Ising model on the stacked triangular lattice: how to share the energy among clusters

The infinite stacked triangular lattice consists of the integer points (x, y, z), with metric R² = x² + xy + y² + 2z². Each site has a spin σ = ±1, and H = Σ J σᵢσⱼ, counting each pair once, with couplings labelled by symmetry class.

class | R² | example | pairs per site
1 | 1 | (0,0,0) to (1,0,0) | 3
2 | 2 | (0,0,0) to (0,0,1) | 1
3 | 3 | (0,0,0) to (1,0,1), Δz = ±1 | 6

Bound the ground-state energy per site, E₀, for (J₁, J₂, J₃) = (4, 4, 1), (4, 2, 1) and (3, −1, 1).

With spatial averages C = ⟨σᵢσⱼ⟩, the energy per site is E = 3J₁C₁ + J₂C₂ + 6J₃C₃. If a cluster's energy ε averages to E over its symmetry images, then E₀ ≥ min ε. Equal shares divide each coefficient by the number of such terms in the cluster. Optimized shares, from a linear program, move weight between terms that are congruent under the lattice's symmetries. Consistent marginals also allow differences of congruent products that are not in H, which average to zero too. Every bound is checked exactly on all states. The clusters need not be nested, and a site's letter also stands for its value.

sites | cluster | terms in C₁, C₂, C₃ | states up to symmetry
6 | a (0,0,0), b (1,0,0), c (0,1,0), d (0,0,1), e (1,0,1), f (0,1,1) | 6, 3, 6 | 13
9 | a (0,0,−1), b (0,−1,0), c (1,−1,0), d (−1,0,0), e (0,0,0), f (1,0,0), g (−1,1,0), k (0,1,0), l (0,0,1) | 12, 2, 12 | 78
10 | a (0,0,0), b (1,0,0), c (2,0,0), d (0,1,0), e (1,1,0), f (0,0,1), g (1,0,1), k (2,0,1), l (0,1,1), m (1,1,1) | 14, 5, 14 | 288
14 | a (1,0,0), b (2,0,0), c (0,1,0), d (1,1,0), e (2,1,0), f (0,2,0), g (1,2,0), k (1,0,1), l (2,0,1), m (0,1,1), o (1,1,1), p (2,1,1), r (0,2,1), s (1,2,1) | 24, 7, 24 | 904

The 6-site cluster can be checked by hand. The table below lists its states up to symmetry and a flip of all spins, with their sums of the terms in C₁, C₂, C₃, and their energies.
For (4, 4, 1), equal shares for (C₁, C₂, C₃) are (2, 4/3, 1), which gives ε₁ ≥ −6.
For (4, 2, 1), equal shares are (2, 2/3, 1), which gives ε₂ ≥ −16/3.
For (3, −1, 1), equal shares are (3/2, −1/3, 1), which gives ε₃ ≥ −6.

abcdef | sums of its terms | 3ε₁ | 3ε₂ | 6ε₃
++++++ | 6, 3, 6 | 66 | 60 | 84
+++++− | 2, 1, 2 | 22 | 20 | 28
++++−− | 2, −1, −2 | 2 | 4 | 8
+++−−− | 6, −3, −6 | 6 | 12 | 24
++−++− | −2, 3, −2 | −6 | −12 | −36
++−+−+ | −2, −1, 2 | −10 | −8 | −4
++−+−− | −2, 1, −2 | −14 | −16 | −32
++−−−+ | −2, −3, 2 | −18 | −12 | 0

For (4, 4, 1), take σ = −1 only where y + z ≡ 0 mod 2 (2-site cell). Its moments (C₁, C₂, C₃) are (−1/3, −1, 1/3), so E₀ ≤ −6. The table gives a lowest state of each cluster under equal shares, and its lower bounds. Gaps, in brackets, are relative to the ordering energy (a uniformly random configuration’s energy minus this one’s), 6. Consistent marginals gain nothing over optimized shares on these clusters. An entry “same” repeats the bound to its left.

sites | lowest state | equal | optimized
6 | ++−−−+ | −6 | same
9 | ++−−−++−+ | −10 (67%) | −22/3 (22%)
10 | ++−−+−−++− | −46/7 (9.5%) | −6
14 | +−−+++−−++−−−+ | −7 (17%) | −6

So E₀ = −6. On 9 sites equal shares pick ++−−−++−+, which, averaged over the cluster's symmetries, gives ⟨be⟩ = 0 but ⟨bc⟩ = −1, although these are congruent.

For (4, 2, 1), take σ = −1 only where 2x − 2y + 3z ≡ 0, 1, 3 mod 6 (6-site cell). Its moments are (−1/3, 1/3, −1/3), so E₀ ≤ −16/3. Gaps, in brackets, are relative to the ordering energy, 16/3. Consistent marginals gain nothing over optimized shares on these clusters.

sites | lowest state | equal | optimized
6 | ++−+−− | −16/3 | same
9 | ++−−−++−+ | −8 (50%) | −20/3 (25%)
10 | ++−−++−−−+ | −228/35 (22%) | −16/3
14 | +−−+++−+−−−++− | −53/7 (42%) | −16/3

So E₀ = −16/3.

For (3, −1, 1), take σ = −1 only where y ≡ 0 mod 2 (2-site cell). Its moments are (−1/3, 1, −1/3), so E₀ ≤ −6. Gaps, in brackets, are relative to the ordering energy, 6. Consistent marginals gain nothing over optimized shares on these clusters.

sites | lowest state | equal | optimized
6 | ++−++− | −6 | same
9 | +−−−+−−−+ | −7 (17%) | −6
10 | ++−−+++−−+ | −52/7 (24%) | −6
14 | +−−+++−+−−+++− | −17/2 (42%) | −6

So E₀ = −6.

The linear programs for the two largest clusters took 0.1 s on 10 sites and 0.4 s on 14 sites.